A Jastrow factor for the transverse-field Ising model on a graph of seven sites and eight bonds

Each site has a spin ½ with Pauli matrices X, Y, Z, and a string is a product of these. Enclose the lowest eigenvalue E₀ of
  (a) H = −4Z₁Z₂ − 2Z₁Z₃ − Z₂Z₄ − 2Z₃Z₄ − 4Z₃Z₅ − Z₄Z₆ − 4Z₅Z₆ − 4Z₆Z₇ − 3X₁ − 2X₂ − X₃ − 3X₄ − X₅ − X₆ − X₇
  (b) H = −Z₁Z₂ − 2Z₁Z₃ + 2Z₂Z₄ − Z₃Z₄ − Z₃Z₅ − 2Z₄Z₆ − 2Z₅Z₆ + 2Z₆Z₇ − 5X₁ − 4X₂ − 5X₃ − 4X₄ − 2X₅ − 5X₆ − 4X₇

Bounds are rounded outwards (lower ones down, upper ones up). Percentages come from the rounded numbers as printed.

(a) Call a bond broken if its ZZ term is positive, and let ψ be the product of a factor x for each broken bond. No off-diagonal element of H is positive, so the least value of Hψ/ψ is a lower bound (Barta). Flipping a spin multiplies ψ by x for each of its bonds that breaks, and by 1/x for each that heals. Divide the size of each ZZ coupling into shares for its first and second site. Then Hψ/ψ is a sum over sites of a field term, the coefficient of X times those factors, and a bond term, the shares of the broken bonds minus those of the others. Each site can be minimized separately. Take
bond | x | shares of its two sites
1–2 | 1/2 | 7/4, 9/4
1–3 | 3/4 | 7/4, 1/4
2–4 | 2/3 | 1/4, 3/4
3–4 | 2/3 | 0, 2
3–5 | 1/3 | 3, 1
4–6 | 4/5 | 3/4, 1/4
5–6 | 2/3 | 5/4, 11/4
6–7 | 1/5 | 7/4, 9/4
Each line names a site's bonds, and gives its field term plus its bond term for every pattern, in binary order with 1 for broken (00, 01, 10, 11 for two bonds):
  site 1 (1–2, 1–3), x = (1/2, 3/4), shares (7/4, 7/4): −9/8 − 7/2, −2, −9/2, −8 + 7/2; least −37/8
  site 2 (1–2, 2–4), x = (1/2, 2/3), shares (9/4, 1/4): −2/3 − 5/2, −3/2 − 2, −8/3 + 2, −6 + 5/2; least −7/2
  site 3 (1–3, 3–4, 3–5), x = (3/4, 2/3, 1/3), shares (1/4, 0, 3): −1/6 − 13/4, −3/2 + 11/4, −3/8 − 13/4, −27/8 + 11/4, −8/27 − 11/4, −8/3 + 13/4, −2/3 − 11/4, −6 + 13/4; least −29/8
  site 4 (2–4, 3–4, 4–6), x = (2/3, 2/3, 4/5), shares (3/4, 2, 3/4): −16/15 − 7/2, −5/3 − 2, −12/5 + 1/2, −15/4 + 2, −12/5 − 2, −15/4 − 1/2, −27/5 + 2, −135/16 + 7/2; least −79/16
  site 5 (3–5, 5–6), x = (1/3, 2/3), shares (1, 5/4): −2/9 − 9/4, −1/2 + 1/4, −2 − 1/4, −9/2 + 9/4; least −89/36
  site 6 (4–6, 5–6, 6–7), x = (4/5, 2/3, 1/5), shares (1/4, 11/4, 7/4): −8/75 − 19/4, −8/3 − 5/4, −6/25 + 3/4, −6 + 17/4, −1/6 − 17/4, −25/6 − 3/4, −3/8 + 5/4, −75/8 + 19/4; least −59/12
  site 7 (6–7), x = (1/5), shares (9/4): −1/5 − 9/4, −5 + 9/4; least −11/4
So E₀ ≥ −37/8 − 7/2 − 29/8 − 79/16 − 89/36 − 59/12 − 11/4 = −3863/144 ≥ −26.8264.

For an upper bound, take these blocks side by side (unnormalized, with Z = 1 on ↑):
  4|↑↑⟩ + |↑↓⟩ + |↓↑⟩ + |↓↓⟩ on sites 1 and 2, with ⟨X₁⟩ = ⟨X₂⟩ = 10/19, ⟨Z₁⟩ = ⟨Z₂⟩ = ⟨Z₁Z₂⟩ = 15/19
  3|↑↑↑⟩ + |↑↓↑⟩ on sites 3, 4 and 5, with ⟨X₃⟩ = ⟨X₅⟩ = 0, ⟨Z₃⟩ = ⟨Z₅⟩ = ⟨Z₃Z₅⟩ = 1, ⟨X₄⟩ = 3/5, ⟨Z₄⟩ = ⟨Z₃Z₄⟩ = 4/5
  6|↑↑⟩ + |↑↓⟩ on sites 6 and 7, with ⟨X₆⟩ = 0, ⟨Z₆⟩ = 1, ⟨X₇⟩ = 12/37, ⟨Z₆Z₇⟩ = 35/37
A term's mean is the product of its parts' means in the blocks. This gives ⟨H⟩ = −4·(15/19) − 2·(15/19) − (15/19)·(4/5) − 2·(4/5) − 4 − 4/5 − 4 − 4·(35/37) − 3·(10/19) − 2·(10/19) − 3·(3/5) − 12/37 = −4497/185 ≤ −24.3081.

Hence −26.8264 ≤ E₀ ≤ −24.3081, a gap of 10% of the trial energy's depth below the spectrum's mean (at 0). Numerically (uncertified) E₀ ≈ −24.5589, so the lower bound has 90% of the slack.

(b) Take
bond | x | shares of its two sites
1–2 | 7/8 | 1/2, 1/2
1–3 | 4/5 | 5/4, 3/4
2–4 | 3/4 | 1, 1
3–4 | 7/8 | 3/4, 1/4
3–5 | 7/8 | 3/4, 1/4
4–6 | 6/7 | 1, 1
5–6 | 4/5 | 1/2, 3/2
6–7 | 3/4 | 1, 1
The site terms are
  site 1 (1–2, 1–3), x = (7/8, 4/5), shares (1/2, 5/4): −7/2 − 7/4, −175/32 + 3/4, −32/7 − 3/4, −50/7 + 7/4; least −151/28
  site 2 (1–2, 2–4), x = (7/8, 3/4), shares (1/2, 1): −21/8 − 3/2, −14/3 + 1/2, −24/7 − 1/2, −128/21 + 3/2; least −193/42
  site 3 (1–3, 3–4, 3–5), x = (4/5, 7/8, 7/8), shares (3/4, 3/4, 3/4): −49/16 − 9/4, −4 − 3/4, −4 − 3/4, −256/49 + 3/4, −1225/256 − 3/4, −25/4 + 3/4, −25/4 + 3/4, −400/49 + 9/4; least −1159/196
  site 4 (2–4, 3–4, 4–6), x = (3/4, 7/8, 6/7), shares (1, 1/4, 1): −9/4 − 9/4, −49/16 − 1/4, −144/49 − 7/4, −4 + 1/4, −4 − 1/4, −49/9 + 7/4, −256/49 + 1/4, −64/9 + 9/4; least −975/196
  site 5 (3–5, 5–6), x = (7/8, 4/5), shares (1/4, 1/2): −7/5 − 3/4, −35/16 + 1/4, −64/35 − 1/4, −20/7 + 3/4; least −43/20
  site 6 (4–6, 5–6, 6–7), x = (6/7, 4/5, 3/4), shares (1, 3/2, 1): −18/7 − 7/2, −32/7 − 3/2, −225/56 − 1/2, −50/7 + 3/2, −7/2 − 3/2, −56/9 + 1/2, −175/32 + 3/2, −175/18 + 7/2; least −56/9
  site 7 (6–7), x = (3/4), shares (1): −3 − 1, −16/3 + 1; least −13/3
So E₀ ≥ −151/28 − 193/42 − 1159/196 − 975/196 − 43/20 − 56/9 − 13/3 ≥ −33.5815.

For an upper bound, take these blocks side by side:
  5|↑↑⟩ + 4|↑↓⟩ + 4|↓↑⟩ + 5|↓↓⟩ on sites 1 and 3, with ⟨X₁⟩ = ⟨X₃⟩ = 40/41, ⟨Z₁⟩ = ⟨Z₃⟩ = 0, ⟨Z₁Z₃⟩ = 9/41
  3|↑↑⟩ + 4|↑↓⟩ + 4|↓↑⟩ + 3|↓↓⟩ on sites 2 and 4, with ⟨X₂⟩ = ⟨X₄⟩ = 24/25, ⟨Z₂⟩ = ⟨Z₄⟩ = 0, ⟨Z₂Z₄⟩ = −7/25
  4|↑↑↑⟩ + 5|↑↑↓⟩ + 4|↑↓↑⟩ + 3|↑↓↓⟩ + 3|↓↑↑⟩ + 4|↓↑↓⟩ + 5|↓↓↑⟩ + 4|↓↓↓⟩ on sites 5, 6 and 7, with ⟨X₅⟩ = ⟨X₇⟩ = 32/33, ⟨Z₅⟩ = ⟨Z₆⟩ = 0, ⟨X₆⟩ = 31/33, ⟨Z₅Z₆⟩ = 8/33, ⟨Z₆Z₇⟩ = −8/33
This gives ⟨H⟩ = −2·(9/41) + 2·(−7/25) − 2·(8/33) + 2·(−8/33) − 5·(40/41) − 4·(24/25) − 5·(40/41) − 4·(24/25) − 2·(32/33) − 5·(31/33) − 4·(32/33) ≤ −29.9199.

Hence −33.5815 ≤ E₀ ≤ −29.9199, a gap of 12% of the trial energy's depth below the spectrum's mean (at 0). Numerically E₀ ≈ −30.4018, so the lower bound has 87% of the slack.